Bottom of the lowest band, from local energies, in a one-dimensional lattice without a centre of inversion

A particle in the infinite continuum has H = −∇² + V, where

V = 0.4 C₁ − 0.3 C₂
C₁ = cos x
C₂ = sin 2x

Here x is the position times the lattice's wave number b, and energies are in units of ħ²b²/2m. Bound the least energy E₀, which is measured from V's mean.

Bounds are rounded outwards (lower ones down, upper ones up). Percentages come from the printed numbers.

Term by term V ≥ −(0.4×1 + 0.3×1) = −0.7, and subdividing the cell proves V ≥ v = −0.61. To improve on E₀ ≥ −0.61, write H = (∇ + ∇S)†·(∇ + ∇S) + ε, with S real and periodic. Here ε = V + ∇²S − |∇S|² is the local energy of exp(−S). The first term is nonnegative and annihilates exp(−S), so min ε ≤ E₀ ≤ max ε (Barta).

Build S from C₁ and C₂. Each symmetrized wave C below has −∇²C = tC, so its coefficient in ∇Cᵢ·∇Cⱼ is that in CᵢCⱼ times (tᵢ + tⱼ − t)/2.

wave | t | size at most
C₁ | 1 | 1
C₂ | 4 | 1
C₃ = sin x | 1 | 1
C₄ = cos 2x | 4 | 1
C₅ = sin 3x | 9 | 1
C₆ = cos 4x | 16 | 1

C₁² = 1/2 + (1/2) C₄, so |∇C₁|² = 1/2 − (1/2) C₄
C₁C₂ = (1/2) C₃ + (1/2) C₅, so ∇C₁·∇C₂ = C₃ − C₅
C₂² = 1/2 − (1/2) C₆, so |∇C₂|² = 2 + 2 C₆

For S = s₁C₁ + s₂C₂, ε has mean −0.5 s₁² − 2 s₂², and its terms include C₁ times 0.4 − s₁ and C₂ times −0.3 − 4 s₂.

The coefficients 0.4 and −0.075 would make ∇²S cancel V. Tuned for a term-by-term estimate, S = 0.35 C₁ − 0.075 C₂ gives
ε = −0.0725 + 0.05 C₁ + 0.0525 C₃ + 0.06125 C₄ − 0.0525 C₅ − 0.01125 C₆.
The waves add up to at most 0.22750 in size, so E₀ ≥ −0.3000.

Tuned for the true minimum, S = 0.25 C₁ − 0.073 C₂ gives
ε = −0.041908 + 0.15 C₁ − 0.008 C₂ + 0.0365 C₃ + 0.03125 C₄ − 0.0365 C₅ − 0.010658 C₆.
At x = π, ε ≈ −0.1713, and subdivision proves −0.1783 ≤ ε ≤ 0.146 everywhere.

Since min ε is concave in S, it can be maximized numerically, and then proved by subdivision. The listed waves join S in order of their terms' sizes in the last ε above. The shortfall is measured from the upper end of −0.08786 ≤ E₀ ≤ −0.08785, which Ritz's method and a Schur complement give in 55 fully symmetric functions (the ground state is positive, so it has that symmetry).

waves in S | rounded coefficients of C₁, C₂ | E₀ ≥ | relative shortfall | time
C₁ and C₂ | 0.25, −0.073 | −0.1783 | 103% | 9 ms
+ C₃, C₅ | 0.31, −0.065 | −0.1215 | 38% | 9 ms
+ C₄, C₆ | 0.36, −0.066 | −0.1008 | 15% | 13 ms
+ 6 more from the previous row's ε | 0.37, −0.067 | −0.0944 | 7.5% | 21 ms
+ 12 more from the previous row's ε | 0.37, −0.067 | −0.0926 | 5.4% | 30 ms

Add one wave to C₁ and C₂ and optimize again. C₃ with a rounded coefficient of 0.080 gives E₀ ≥ −0.1294 (removing 54% of the shortfall), C₄ with 0.024 gives −0.1470 (35%), C₅ with −0.0077 gives −0.1414 (41%) and C₆ with −0.0013 gives −0.1720 (7.0%).

Second-order perturbation theory gives −0.4²×(1/2)/1 − 0.3²×(1/2)/4 ≈ −0.09125, which is provably too low, by about 3.9% of |E₀|.